Exact dimer ground states of a spin-(½, ½, 1, 1) chain with two dimers per cell

Each cell n ∈ ℤ has spins aₙ, bₙ, cₙ and dₙ of lengths ½, ½, 1 and 1 (ħ = 1), in that order. With Tₙ = aₙ + bₙ and Uₙ = cₙ + dₙ,

H = D + λV, D = Σₙ [0.5 Tₙ² + 0.5 Uₙ²], V = Σₙ [cₙ·Tₙ₊₁ − aₙ₊₁·Tₙ + bₙ₊₁·Uₙ].

Singlets on these dimers have energy 0. Bracket the range −λ₋ ≤ λ ≤ λ₊ in which no state is lower.

Bounds are rounded outwards (lower ones down, upper ones up), but values after ≈ are rounded to the nearest. Percentages come from the printed bounds.

If C is a spin, or a sum of spins, outside a dimer of total spin T, and has length at most ℓ, then −r T²/2 ≤ C·T ≤ ℓ T²/2, with r = 1 for ℓ = ½ and ℓ + 1 otherwise, the triplet being the worst case. H ≥ 0 as long as each dimer's term in D pays for its terms in λV.

For λ > 0, the terms of V, grouped by dimer, obey cₙ₋₁·Tₙ − aₙ₊₁·Tₙ ≥ −(2 + 1/2) Tₙ²/2 and bₙ₊₁·Uₙ ≥ −Uₙ²/2, so λ₊ ≥ 2/5. H is also the sum of the translates of

0.125 T₁² + 0.375 T₂² + 0.5 U₁² + λ[c₁·T₂ − a₂·T₁ + b₂·U₁],

which on a₁…b₂ first turns negative at |λ| = 0.8750 for total spin 0, 0.6428 for 1, 0.6308 for 2 and 1.4509 for 3 (and no sooner for any other), so λ₊ ≥ 0.63.

Any state with ⟨λV⟩ < 0 wins once |λ| > ⟨D⟩/|⟨V⟩|. Trial states that gained little or nothing are left out. As a product state that repeats every cell, couple d₁ + b₂ (spin 3/2) with c₁ to total spin ½, pointing up, so that ⟨c₁·d₁⟩ = −5/3, ⟨c₁·b₂⟩ = −5/6, ⟨dᶻ₁⟩ = 5/9, ⟨bᶻ₂⟩ = 5/18 and ⟨cᶻ₁⟩ = −1/3; point a₁ up. Per cell this has ⟨D⟩ = 11/9 and ⟨V⟩ = −31/18, so λ₊ ≤ 22/31 ≈ 0.7097. The best state of a finite run, with singlets elsewhere, gives λ₊ ≤ 0.6957 on c₁…b₃ (total spin 1). Matrix-product states of bond dimension χ give λ₊ ≤ 1.5315/2.3067 ≤ 0.664 (χ = 4) and 1.4456/2.2044 ≤ 0.6558 (χ = 8). The shares printed above for a₁…b₂ are rounded, so its optimized bound below is higher. Sharing each term among its copies in a cluster, equally or optimally, gives these lower bounds on λ₊:

best cluster tried of each length | equal shares | optimized | short of 0.6558 by | time
a₁…b₂ | 0.534 | 0.633 | 3.5% | 0.03 s
c₁…a₃ | 0.507 | 0.6521 | 0.56% | 0.07 s
c₁…b₃ | 0.606 | 0.6529 | 0.44% | 0.2 s
b₁…b₃ | 0.606 | 0.6529 | 0.44% | 0.5 s
b₁…c₃ | 0.606 | 0.6529 | 0.44% | 4 s

So 0.6529 ≤ λ₊ ≤ 0.6558. The lower bound comes from the row c₁…b₃, and the upper from the state with χ = 8, by separate certificates that are not printed.

For λ < 0, the terms of −V, grouped by dimer, obey aₙ₊₁·Tₙ − cₙ₋₁·Tₙ ≥ −(1 + 1) Tₙ²/2 and −bₙ₊₁·Uₙ ≥ −(1/2) Uₙ²/2, so λ₋ ≥ 1/2. H is also the sum of the translates of

0.32 T₁² + 0.18 T₂² + 0.5 U₁² + λ[c₁·T₂ − a₂·T₁ + b₂·U₁],

which on a₁…b₂ first turns negative at |λ| = 0.7103 for total spin 0, 0.6925 for 1, 0.9774 for 2 and 1.4859 for 3 (and no sooner for any other), so λ₋ ≥ 0.692.

As a product state that repeats every cell, couple b₁ with a₂ to a singlet, so that ⟨b₁·a₂⟩ = −3/4; couple c₁ with d₁ to a singlet, so that ⟨c₁·d₁⟩ = −2. Per cell this has ⟨D⟩ = 3/4 and ⟨V⟩ = 3/4, so λ₋ ≤ 1. Finite runs give λ₋ ≤ 0.8839 on c₁…b₃ (total spin 1). Matrix-product states give λ₋ ≤ 1.3049/1.4961 ≤ 0.8723 (χ = 4), 0.9239/1.2635 ≤ 0.7313 (χ = 8) and 0.8149/1.1270 ≤ 0.7231 (χ = 16). Clusters give these lower bounds on λ₋:

best cluster tried of each length | equal shares | optimized | short of 0.7231 by | time
a₁…b₂ | 0.653 | 0.692 | 4.3% | 0.03 s
a₁…c₂ | 0.653 | 0.692 | 4.3% | 0.05 s
c₁…b₃ | 0.606 | 0.703 | 2.8% | 0.1 s
b₁…b₃ | 0.606 | 0.703 | 2.8% | 0.6 s
a₁…b₃ | 0.6319 | 0.709 | 1.9% | 2 s

So 0.709 ≤ λ₋ ≤ 0.7231. The lower bound comes from the row a₁…b₃, and the upper from the state with χ = 16, by separate certificates that are not printed.